Ising model on the square-octagon lattice, with J₁, J₂, J₄, J₅ and J₆′

The infinite square-octagon lattice consists of the integer points (x, y) with exactly one coordinate divisible by 3, with metric R² = x² + y². Each site has a spin σ = ±1, and H = Σ J σᵢσⱼ, counting each pair once, with couplings labelled by symmetry class.

class | R² | example | pairs per site
1 | 1 | (1,0) to (2,0) | 1/2
2 | 2 | (1,0) to (0,1) | 1
4 | 5 | (2,0) to (0,1) | 2
5 | 8 | (2,0) to (0,2) | 1
6′ | 9 | (0,1) to (3,1) | 1

Bound the ground-state energy per site, E₀, for (J₁, J₂, J₄, J₅, J₆′) = (5, 3, 2, −2, −2), (−12, 2, −1, −1, 2), (12, −6, −1, 3, 1), (5, −2, −2, 1, 1) and (3, 3, 2, 1, 1).

With spatial averages C = ⟨σᵢσⱼ⟩, the energy per site is E = (1/2)J₁C₁ + J₂C₂ + 2J₄C₄ + J₅C₅ + J₆′C₆′. An inequality that holds in every state of a small cluster can be averaged over all the cluster's symmetry images. That makes it a linear constraint on these moments in any configuration, periodic or not. Below, a, b, c, … are the values on a cluster's sites, in order, and brackets give the classes of their pairs. Each step adds a constraint that the last optimum violates, and minimizes E again. The steps were picked from a wider search, with the final certificate known.

For (5, 3, 2, −2, −2), E = (5/2)C₁ + 3C₂ + 4C₄ − 2C₅ − 2C₆′. Term by term, E ≥ −27/2 at the moments (C₁, C₂, C₄, C₅, C₆′) = (−1, −1, −1, 1, 1).
On the triangle a (1,0), b (2,0), c (0,1) [ab in class 1; ac in 2; bc in 4], ⟨(a+b+c)²⟩ = 3 + 2C₁ + 2C₂ + 2C₄ ≥ 1, as the sum is odd, so L₁ = 1 + C₁ + C₂ + C₄ ≥ 0. It was −2 at the last optimum; now linear programming gives E ≥ −17/2 at (1, −1, −1, 1, 1).
On the triangle a (2,0), b (0,1), c (2,3) [ab in 4; bc in 5; ac in 6′], (a+b−c)² ≥ 1 gives L₂ = 1 + C₄ − C₅ − C₆′ ≥ 0. It was −2; now E ≥ −11/2 at (−1, −1, 1, 1, 1).
On (1,0), (0,1), (3,1) [ab in 2; ac in 4; bc in 6′], (a+b−c)² ≥ 1 gives L₃ = 1 + C₂ − C₄ − C₆′ ≥ 0. It was −2; now E ≥ −5 at (0, −1, 0, 1, 0).
The certificate is E + 5 = (5/2)L₁ + (7/4)L₂ + (1/4)L₃ + (1/4)(1 + C₂) + (1/4)(1 − C₅), in which no term is negative. From above, a search of periodic cells suggests σ = −1 only where y ≡ 0 mod 2 (8-site cell). Per cell 2 of 4, 8 of 8, 8 of 16, 0 of 8 and 4 of 8 pairs are antiparallel, which matches the optimum, so E₀ = −5.
Relative to the ordering energy (a uniformly random configuration’s energy minus this one’s), 5, the gap went 170%, 70%, 10%, 0, and dropping one constraint reopens it to 90% (L₁), 70% (L₂) or 10% (L₃). For general couplings the multipliers are J₁/2 on L₁, (4J₄ − J₁ − 2J₆′)/4 on L₂, (J₁ − 4J₄ − 2J₆′)/4 on L₃, (4J₂ + 4J₄ + 2J₆′ − 3J₁)/4 on (1 + C₂) and (J₁ − 4J₄ − 4J₅ + 2J₆′)/4 on (1 − C₅). Varying J₅ alone, the proof holds for J₅ ≤ −7/4. Above −7/4 the structure is beaten by σ = −1 only where x ≡ 1, 2 mod 3 (4-site cell), with moments (1, −1, −1, −1, 1).

For (−12, 2, −1, −1, 2), E = −6C₁ + 2C₂ − 2C₄ − C₅ + 2C₆′. With L₁ to L₃, E ≥ −13 at (1, −1, 1, 1, −1).
On the sites of L₁, (a−b+c)² ≥ 1 gives L₄ = 1 − C₁ + C₂ − C₄ ≥ 0. It was −2; now E ≥ −9 at (1, −1, −1, 1, −1).
On (1,0), (2,0), (0,2) [ab in 1; ac in 4; bc in 5], (a−b+c)² ≥ 1 gives L₅ = 1 − C₁ + C₄ − C₅ ≥ 0. It was −2, but (1, 1, 1, 1, −1) still reaches −9.
On the sites of L₃, (b+c−a)² ≥ 1 gives L₆ = 1 − C₂ − C₄ + C₆′ ≥ 0. It was −2; now E ≥ −8 at (1, 0, 0, 0, −1).
The certificate is E + 8 = (5/2)L₄ + L₅ + (1/2)L₆ + (5/2)(1 − C₁) + (3/2)(1 + C₆′). Take σ = −1 only where x + y ≡ 1, 2 mod 6 (8-site cell). Per cell 0 of 4, 4 of 8, 8 of 16, 4 of 8 and 8 of 8 pairs are antiparallel, which matches the optimum, so E₀ = −8.
Relative to the ordering energy, 8, the gap went 63%, 13%, 13%, 0, and dropping one constraint reopens it to 63% (L₄), 13% (L₅) or 13% (L₆). As C₄ = −(1/2)L₄ − (1/2)L₆ + (1/2)(1 − C₁) + (1/2)(1 + C₆′), any configuration within ε of E₀ has −ε ≤ C₄ ≤ (1/3)ε.

For (12, −6, −1, 3, 1), E = 6C₁ − 6C₂ − 2C₄ + 3C₅ + C₆′. With L₁ to L₆, E ≥ −16 at (−1, 1, 1, −1, 1).
On the sites of L₁, (a+b−c)² ≥ 1 gives L₇ = 1 + C₁ − C₂ − C₄ ≥ 0. It was −2; now E ≥ −14 at (−1, 1, −1, −1, −1).
On the sites of L₅, (a+b+c)² ≥ 1 gives L₈ = 1 + C₁ + C₄ + C₅ ≥ 0. It was −2; now E ≥ −9 at (0, 1, 0, −1, 0).
The certificate is E + 9 = L₆ + (7/2)L₇ + (5/2)L₈ + (3/2)(1 − C₂) + (1/2)(1 + C₅). Take σ = −1 only where y ≡ 0, 1, 5 mod 6 (8-site cell). Per cell 2 of 4, 0 of 8, 8 of 16, 8 of 8 and 4 of 8 pairs are antiparallel, which matches the optimum, so E₀ = −9.
Relative to the ordering energy, 9, the gap went 78%, 56%, 0, and dropping one constraint reopens it to 11% (L₆), 78% (L₇) or 56% (L₈). The simpler choice of σ = −1 only where x − y ≡ 2 mod 3 (4-site cell) has moments (−1, 0, 0, 0, 1), so the certificate's nonzero terms are L₆ = 2, 1 − C₂ = 1 and 1 + C₅ = 1, and it lies 2 + (3/2)·1 + (1/2)·1 = 4 above the lower bound.

For (5, −2, −2, 1, 1), E = (5/2)C₁ − 2C₂ − 4C₄ + C₅ + C₆′. With L₁ to L₈, E ≥ −13/2 at (−1, −1, 1, −1, −1).
The certificate is E + 13/2 = L₆ + L₇ + (3/2)(1 + C₁) + 2(1 − C₄) + (1 + C₅). Take σ = −1 only where 3x + y ≡ 0, 1, 5 mod 6 (8-site cell). Per cell 4 of 4, 8 of 8, 0 of 16, 8 of 8 and 8 of 8 pairs are antiparallel, which matches the optimum, so E₀ = −13/2.
Relative to the ordering energy, 13/2, dropping one constraint reopens the gap to 31% (L₇). Dropping just L₆ costs nothing. For general couplings the multipliers are J₆′ on L₆, −J₂ − J₆′ on L₇, (J₁ + 2J₂ + 2J₆′)/2 on (1 + C₁), J₂ − 2J₄ on (1 − C₄) and J₅ on (1 + C₅). Varying J₂ alone, the proof holds for −7/2 ≤ J₂ ≤ −1.

For (3, 3, 2, 1, 1), E = (3/2)C₁ + 3C₂ + 4C₄ + C₅ + C₆′. With L₁ to L₈, E ≥ −15/2 at (1, −1, −1, −1, −1).
On the sites of L₃, (a+b+c)² ≥ 1 gives L₉ = 1 + C₂ + C₄ + C₆′ ≥ 0. It was −2; now E ≥ −11/2 at (1, −1, −1, −1, 1).
The certificate is E + 11/2 = (3/2)L₁ + L₉ + (1/2)(1 + C₂) + (3/2)(1 + C₄) + (1 + C₅). Take σ = −1 only where x ≡ 1, 2 mod 3 (4-site cell). Per cell 0 of 2, 4 of 4, 8 of 8, 4 of 4 and 0 of 4 pairs are antiparallel, which matches the optimum, so E₀ = −11/2.
Relative to the ordering energy, 11/2, the gap went 36%, 0, and dropping one constraint reopens it to 36% (L₉). Dropping just L₁ costs nothing. For general couplings the multipliers are J₁/2 on L₁, J₆′ on L₉, (2J₂ − J₁ − 2J₆′)/2 on (1 + C₂), (4J₄ − J₁ − 2J₆′)/2 on (1 + C₄) and J₅ on (1 + C₅). Varying J₄ alone, the proof holds for J₄ ≥ 5/4. Below 5/4 the structure is beaten by σ = −1 only where 3x + y ≡ 0, 1, 5 mod 6 (8-site cell), with moments (−1, −1, 1, −1, −1).

The searches whose results were kept took under 0.01 s, with candidate clusters and inequalities already listed.